LiHe⁴⁺ at a bond length of 15, lowest δ state: bounding the mean inverse distance from the nucleus of charge 2 from both sides by a moment bootstrap

An electron moves around two fixed nuclei on the z axis: A, of charge 3, at z = −7.5, and B, of charge 2, at z = 7.5. Its distances are a from A and b from B. E is the lowest level with angular momentum 2 about the z axis. In atomic units, without the constant Coulomb energy between A and B,
  H = −∇²/2 + V, with V = −3/a − 2/b.
Take it as known from a trial state that E ≤ −0.631622. The trial state's other means are not bounds, however. The task is to bound the mean inverse distance from the nucleus of charge 2 in the exact state, without a basis set.

The configurations are |a − b| ≤ 15 ≤ a + b. Let c = (a² + b² − 225)/(2ab), the cosine of the angle between the directions to A and B. The lowest state is unique and has no nodes beyond those that its symmetry forces, so it is χ times a function of a and b, where χ = (x + iy)². As ∇²χ = 0, ∇²(χf) = χΔf, where Δf = ∇²f + 2∇χ·∇f/χ. Then
  |∇a|² = 1, |∇b|² = 1, ∇a·∇b = c, Δa = 6/a, Δb = 6/b.
The quantity to bound is the mean of O = 1/b.

Let ψ be the lowest state, ⟨X⟩ the mean of X with weight |ψ|², and g = ∇ ln(ψ/χ). For any function f, ⟨f(H − E)⟩ = 0, which after integrating by parts reads
  ⟨f|g|²/2 + f(V − E) − Δf/4⟩ = 0.
For any vector field Y, integrating by parts gives
  ⟨Y·g + div Y/2⟩ = 0,
where div includes the weight |χ|², so that div(h∇v) = ∇h·∇v + hΔv. Here Y and ∇f must stay bounded near the charges, have no jumps, and grow at most like a power, so that no boundary term is left. The bootstrap keeps a few of these identities, forgets that they come from a wave function, and allows any probability distribution of the configuration and of g that satisfies them. The bound is the most extreme mean of any allowed distribution. An identity that this distribution already satisfies can't improve it alone. One that it violates may not either, if other distributions tie with it. To prove a bound, add the identities with multipliers, so that f and Y become sums. Completing the square in g gives
  ⟨f(V − E) − Δf/4 + div Y/2 − |Y|²/(2f)⟩ ≤ 0, provided that f ≥ 0.
As f ≥ 0, this stays true with E raised to −0.631622. Call the function in these brackets U. Then if O + U ≥ C everywhere, ⟨O⟩ ≥ C, and if O − U ≤ C everywhere, ⟨O⟩ ≤ C. “Proved” means that this was verified rigorously for all configurations by Bernstein subdivision. Proved bounds are rounded outwards. Limits are for ε → 0⁺, and a vanishing probability can still add to a mean that is large there. The distributions are rounded, so they meet even the kept identities only to within about 3% of their terms.

Each round scans a list of 28 simple identities (27 for the upper bound) for single additions, taking each f with its matching Y. It also looks for groups, by adding all the identities up to some degree and, if they gain, dropping the least useful in turn. It sets aside additions that gain too little, are numerically doubtful, or would bring more than 6 new identities or 14 in all. Of the rest it keeps the one with the largest estimate of ln(old gap/new gap)/(n + 1), even if another has a better bound. Here n is the number of identities added, and the gap is to the trial state's mean of O. Any other additions shown are picked afterwards, and only if their bounds are worse and don't nearly tie. The tests on the distributions also come afterwards, and play no part in the choice.

First the lower bound. Start with (1), (2) and (3):
  (1) f = 1: ⟨|g|²⟩/2 − 3⟨1/a⟩ − 2⟨1/b⟩ − E = 0.
  (2) Y = ∇a: ⟨∇a·g⟩ + 3⟨1/a⟩ = 0.
  (3) Y = ∇b: ⟨∇b·g⟩ + 3⟨1/b⟩ = 0.
With f = 0.5 and Y = 0.5∇a, ⟨O⟩ ≥ 0.06581 is proved.
The allowed distribution with the smallest ⟨O⟩ is about this one (computed), which no wave function has:
  probability 0.575 at a = 5, b = 20 (on the axis, on the side of A), with g = −∇a
  probability 0.4 at a = 2.5, b = 12.5 (between A and B, on the side of A), with g = −∇a
  probability 0.025 at a = 20, b = 5 (on the axis, on the side of B), with g = −∇a
  probability 0.057ε at a = ε, b = 15 + ε (at A), with g = −∇a

Round 1. Some of the candidate identities, tested on this distribution with E = −0.631622:
  (4) f = b: ⟨b|g|²⟩/2 − 3⟨1/b⟩/2 − 2 − 3⟨b/a⟩ − E⟨b⟩ = 0.
    Here the left side is 8.3 − 0.10 − 2.0 − 15.5 + 10.5 ≈ 1.2.
  (5) Y = b∇a: ⟨b∇a·g⟩ + 3⟨b/a⟩ + ⟨c⟩/2 = 0.
    Here the left side is −16.6 + 15.5 + 0.1 ≈ −1.0.
  (6) Y = b∇b: ⟨b∇b·g⟩ + 7/2 = 0.
    Here the left side is −6.63 + 3.50 ≈ −3.13.
  (7) f = a: ⟨a|g|²⟩/2 − 3⟨1/a⟩/2 − 3 − 2⟨a/b⟩ − E⟨a⟩ = 0.
    Here the left side is 2.19 − 0.50 − 3.00 − 0.65 + 2.76 ≈ 0.80.
  (8) Y = a∇a: ⟨a∇a·g⟩ + 7/2 = 0.
    Here the left side is −4.38 + 3.50 ≈ −0.88.
  (9) f = a²: ⟨a²|g|²⟩/2 − 7/2 − 2⟨a²/b⟩ − 3⟨a⟩ − E⟨a²⟩ = 0.
    Here the left side is 13.4 − 3.5 − 5.8 − 13.1 + 17.0 ≈ 8.0.
  (10) Y = a²∇a: ⟨a²∇a·g⟩ + 4⟨a⟩ = 0.
    Here the left side is −26.9 + 17.5 ≈ −9.4.
  (11) Y = a²∇b: ⟨a²∇b·g⟩ + 3⟨a²/b⟩ + ⟨ac⟩ = 0.
    Here the left side is −21.9 + 8.8 + 2.4 ≈ −10.7.
  (12) f = b²: ⟨b²|g|²⟩/2 − 7/2 − 3⟨b²/a⟩ − 2⟨b⟩ − E⟨b²⟩ = 0.
    Here the left side is 147 − 4 − 252 − 33 + 185 ≈ 43.
  (13) Y = b²∇a: ⟨b²∇a·g⟩ + 3⟨b²/a⟩ + ⟨bc⟩ = 0.
    Here the left side is −293 + 252 + 7 ≈ −34.
  (14) Y = b²∇b: ⟨b²∇b·g⟩ + 4⟨b⟩ = 0.
    Here the left side is −168 + 67 ≈ −101.
  (15) Y = a∇b: ⟨a∇b·g⟩ + 3⟨a/b⟩ + ⟨c⟩/2 = 0.
    Here the left side is −2.38 + 0.97 + 0.10 ≈ −1.31.
Adding identities to those kept so far would give (computed):
  (4), (5), (6), (7) and (8): ⟨O⟩ ≥ 0.06609
  (9), (10) and (11): no gain (meaning under about 1% of what is left to gain)
  (12), (13) and (14): ⟨O⟩ ≥ 0.06585
  (4), (5) and (6): ⟨O⟩ ≥ 0.06585
  (7), (8) and (15): no gain
Keep (4), (5), (6), (7) and (8). Leaving one of them out would give, for example (computed):
  (4), (5), (6) and (8) alone: ⟨O⟩ ≥ 0.06607
  (4), (5), (6) and (7) alone: ⟨O⟩ ≥ 0.06606
With f = 0.48014 − 0.0011a + 0.03258b and Y = (0.4193 − 0.0015a + 0.0366b)∇a + (0.02615 + 0.00028b)∇b, ⟨O⟩ ≥ 0.066086 is proved.
The allowed distribution with the smallest ⟨O⟩ is about this one (computed), which no wave function has:
  probability 0.801 at a = 3.54, b = 14.72 (on the side of A), with g = −0.997∇a − 0.032∇b
  probability 0.16 at a = 3, b = 18 (on the axis, on the side of A), with g = −1.01∇a − 0.029∇b
  probability 0.03 at a = 0.55, b = 14.45 (between A and B, on the side of A), with g = −0.997∇a − 0.032∇b
  probability 0.009 at a = 13.1, b = 13.1 (in the midplane), with g = −0.985∇a − 0.033∇b
  probability 0.031ε at a = 1/ε + 15, b = 1/ε (far away, on the axis, on the side of B), with g = −1.11∇a − 0.0089∇b

Round 2. Some of the candidate identities, tested on this distribution with E = −0.631622:
  (12) as above.
    Here the left side tends to +∞.
  (13) as above.
    Here the left side tends to −∞.
  (15) as above.
    Here the left side is −0.766 + 0.688 + 0.083 ≈ 0.005.
  (16) f = a³: ⟨a³|g|²⟩/2 − 6⟨a⟩ − 2⟨a³/b⟩ − 3⟨a²⟩ − E⟨a³⟩ = 0.
    Here the left side tends to +∞.
  (17) Y = a³∇a: ⟨a³∇a·g⟩ + 9⟨a²⟩/2 = 0.
    Here the left side tends to −∞.
  (18) Y = a³∇b: ⟨a³∇b·g⟩ + 3⟨a³/b⟩ + 3⟨a²c⟩/2 = 0.
    Here the left side tends to −∞.
  (14) as above.
    Here the left side tends to −∞.
Adding identities to those kept so far would give (computed):
  (15): no gain
  (16), (17) and (18): ⟨O⟩ ≥ 0.066089
  (12), (13) and (14): ⟨O⟩ ≥ 0.066107
Keep (12), (13) and (14). Leaving one of them out would give, for example (computed):
  (12) and (13) alone: ⟨O⟩ ≥ 0.066100
With f = 0.522204 − 0.00196a + 0.032065b + 0.00008b² and Y = (0.4547 − 0.0024a + 0.0365b + 0.00008b²)∇a + (0.02522 + 0.00064b − 0.000009b²)∇b, ⟨O⟩ ≥ 0.066106 is proved.
The allowed distribution with the smallest ⟨O⟩ is about this one (computed), which no wave function has:
  probability 0.378 at a = 4.1, b = 16.9 (on the side of A), with g = −1.01∇a − 0.031∇b
  probability 0.29 at a = 3.1, b = 14.4 (on the side of A), with g = −0.995∇a − 0.033∇b
  probability 0.21 at a = 3.9, b = 13.5 (on the side of A), with g = −0.99∇a − 0.033∇b
  probability 0.057 at a = 2.7, b = 15.1 (on the side of A), with g = −0.998∇a − 0.032∇b
  probability 0.056 at a = 1.1, b = 15.5 (on the side of A), with g = −∇a − 0.032∇b
  probability 0.009 at a = 0.4, b = 15 (on the side of A), with g = −0.999∇a − 0.032∇b

Round 3. Some of the candidate identities, tested on this distribution with E = −0.631622:
  (19) f = ab: ⟨ab|g|²⟩/2 − 3⟨a/b⟩/2 − 3⟨b/a⟩/2 − 2⟨a⟩ − 3⟨b⟩ − ⟨c⟩/2 − E⟨ab⟩ = 0.
    Here the left side is 27.2 − 0.3 − 7.6 − 7.0 − 45.8 − 0.08 + 33.8 ≈ 0.2.
  (20) Y = ab∇a: ⟨ab∇a·g⟩ + 7⟨b⟩/2 + ⟨ac⟩/2 = 0.
    Here the left side is −54.0 + 53.4 + 0.3 ≈ −0.3.
  (21) Y = ab∇b: ⟨ab∇b·g⟩ + 7⟨a⟩/2 + ⟨bc⟩/2 = 0.
    Here the left side is −13.2 + 12.2 + 1.5 ≈ 0.5.
  (10) as above.
    Here the left side is −12.9 + 13.9 ≈ 1.0.
  (9) as above.
    Here the left side is 6.5 − 3.5 − 1.7 − 10.5 + 8.1 ≈ −1.1.
  (11) as above.
    Here the left side is −3.00 + 2.51 + 0.62 ≈ 0.13.
  (15) as above.
    Here the left side is −0.743 + 0.688 + 0.082 ≈ 0.027.
Adding identities to those kept so far would give (computed):
  (19), (20) and (21): ⟨O⟩ ≥ 0.0661079
  (10): ⟨O⟩ ≥ 0.0661075
  (10) and (21): ⟨O⟩ ≥ 0.0661148
  (21): ⟨O⟩ ≥ 0.0661076
  (9), (10) and (11): ⟨O⟩ ≥ 0.0661076
  (15): ⟨O⟩ ≥ 0.0661076
Keep (10) and (21). With f = 0.527532 − 0.00192a + 0.03552b + 0.000011b² and Y = (0.46935 − 0.002a + 0.0407b − 0.00008a² − 0.00008b²)∇a + (0.027172 + 0.00017b + 0.000157ab − 0.000009b²)∇b, ⟨O⟩ ≥ 0.0661144 is proved.
One more round was tried, but did not end in a better proved bound.

Now the upper bound. Start with (1), (2) and (3).
With f = 0.25 and Y = 0.25∇a + 0.5∇b, ⟨O⟩ ≤ 0.97 is proved.
The allowed distribution with the largest ⟨O⟩ is about this one (computed), which no wave function has:
  probability 1 at a = 20, b = 5 (on the axis, on the side of B), with g = −∇a − 2∇b
  probability 0.92ε at a = ε, b = 15 + ε (at A), with g = −∇a − 2∇b
  probability 0.77ε at a = 15 + ε, b = ε (at B), with g = −∇a − 2∇b

Round 1. Some of the candidate identities, tested on this distribution with E = −0.631622:
  (7) as above.
    Here the left side is 90.0 − 1.5 − 3.0 − 31.1 + 12.6 ≈ 67.0.
  (8) as above.
    Here the left side is −60.0 + 3.5 ≈ −56.5.
  (15) as above.
    Here the left side is −60.0 + 46.7 + 0.5 ≈ −12.8.
  (16) as above.
    Here the left side is 36000 − 100 − 8400 − 1200 + 5100 ≈ 31400.
  (17) as above.
    Here the left side is −24000 + 1800 ≈ −22200.
  (18) as above.
    Here the left side is −24000 + 12600 + 600 ≈ −10800.
  (12) as above.
    Here the left side is 113 − 4 − 625 − 10 + 16 ≈ −510.
  (13) as above.
    Here the left side is −75 + 625 + 5 ≈ 555.
  (14) as above.
    Here the left side is −75.0 + 20.0 ≈ −55.0.
Adding identities to those kept so far would give (computed):
  (7), (8) and (15): ⟨O⟩ ≤ 0.149
  (16), (17) and (18): ⟨O⟩ ≤ 0.075
  (12), (13) and (14): ⟨O⟩ ≤ 0.194
Keep (16), (17) and (18). Leaving one of them out would give, for example (computed):
  (16) and (17) alone: no gain
With f = 0.332 + 0.00038a³ and Y = (0.333 − 0.00002a³)∇a + (0.017 + 0.00042a³)∇b, ⟨O⟩ ≤ 0.0755 is proved.

Round 2. Adding identities to those kept so far would give (computed):
  (4) and (15): ⟨O⟩ ≤ 0.0704
  (12), (13) and (14): ⟨O⟩ ≤ 0.0717
  (6): ⟨O⟩ ≤ 0.0717
  (13): ⟨O⟩ ≤ 0.0737
  (7), (8) and (15): ⟨O⟩ ≤ 0.0745
Keep (4) and (15). Leaving one of them out would give, for example (computed):
  (15) alone: ⟨O⟩ ≤ 0.0746
  (4) alone: ⟨O⟩ ≤ 0.0734
With f = 0.158 + 0.0075b + 0.000271a³ and Y = (0.274 + 0.00001a³)∇a + (−0.0082 + 0.01a + 0.00027a³)∇b, ⟨O⟩ ≤ 0.0706 is proved.

Round 3. Some of the candidate identities:
  (22) f = a²b: ⟨a²b|g|²⟩/2 − 3⟨a²/b⟩/2 − 7⟨b⟩/2 − 2⟨a²⟩ − 3⟨ab⟩ − ⟨ac⟩ − E⟨a²b⟩ = 0.
  (23) Y = a²b∇b: ⟨a²b∇b·g⟩ + 7⟨a²⟩/2 + ⟨abc⟩ = 0.
  (24) Y = a²b∇a: ⟨a²b∇a·g⟩ + 4⟨ab⟩ + ⟨a²c⟩/2 = 0.
Adding identities to those kept so far would give (computed):
  (22), (23) and (24): ⟨O⟩ ≤ 0.0679
  (12), (13) and (14): ⟨O⟩ ≤ 0.0697
  (5): ⟨O⟩ ≤ 0.0696
Keep (22), (23) and (24). Leaving one of them out would give, for example (computed):
  (22) and (23) alone: ⟨O⟩ ≤ 0.0688
  (22) and (24) alone: ⟨O⟩ ≤ 0.0699
With f = 0.5964 + 0.0007b + 0.000212a³ + 0.00028a²b and Y = (0.61 − 0.0001a³ + 0.0004a²b)∇a + (−0.0004 + 0.015a + 0.00033a³ − 0.00012a²b)∇b, ⟨O⟩ ≤ 0.06803 is proved.
The allowed distribution with the largest ⟨O⟩ is about this one (computed), which no wave function has:
  probability 0.535 at a = 4.44, b = 15.79 (on the side of A), with g = −1.02∇a − 0.081∇b
  probability 0.21 at a = 2.1, b = 17.1 (on the axis, on the side of A), with g = −1.01∇a − 0.04∇b
  probability 0.19 at a = 3.3, b = 11.7 (between A and B, on the side of A), with g = −1.01∇a − 0.07∇b
  probability 0.061 at a = 1, b = 14 (between A and B, on the side of A), with g = −1.01∇a − 0.022∇b
  probability 0.004 at a = 15.64, b = 3.13 (on the side of B), with g = −0.329∇a − 0.865∇b

Round 4. Some of the candidate identities, tested on this distribution with E = −0.631622:
  (8) as above.
    Here the left side is −3.63 + 3.50 ≈ −0.13.
  (6) as above.
    Here the left side is −4.24 + 3.50 ≈ −0.74.
Adding identities to those kept so far would give (computed):
  (8): ⟨O⟩ ≤ 0.06744
  (6): ⟨O⟩ ≤ 0.06743
  (6) and (8): ⟨O⟩ ≤ 0.06715
Keep (6) and (8). With f = 1.278 − 0.0036b + 0.000125a³ + 0.00012a²b and Y = (1.234 − 0.008a − 0.00022a³ + 0.0003a²b)∇a + (0.0204 + 0.02a − 0.0007b + 0.00037a³ − 0.0002a²b)∇b, ⟨O⟩ ≤ 0.06721 is proved.

Together, 0.0661144 ≤ ⟨O⟩ ≤ 0.06721.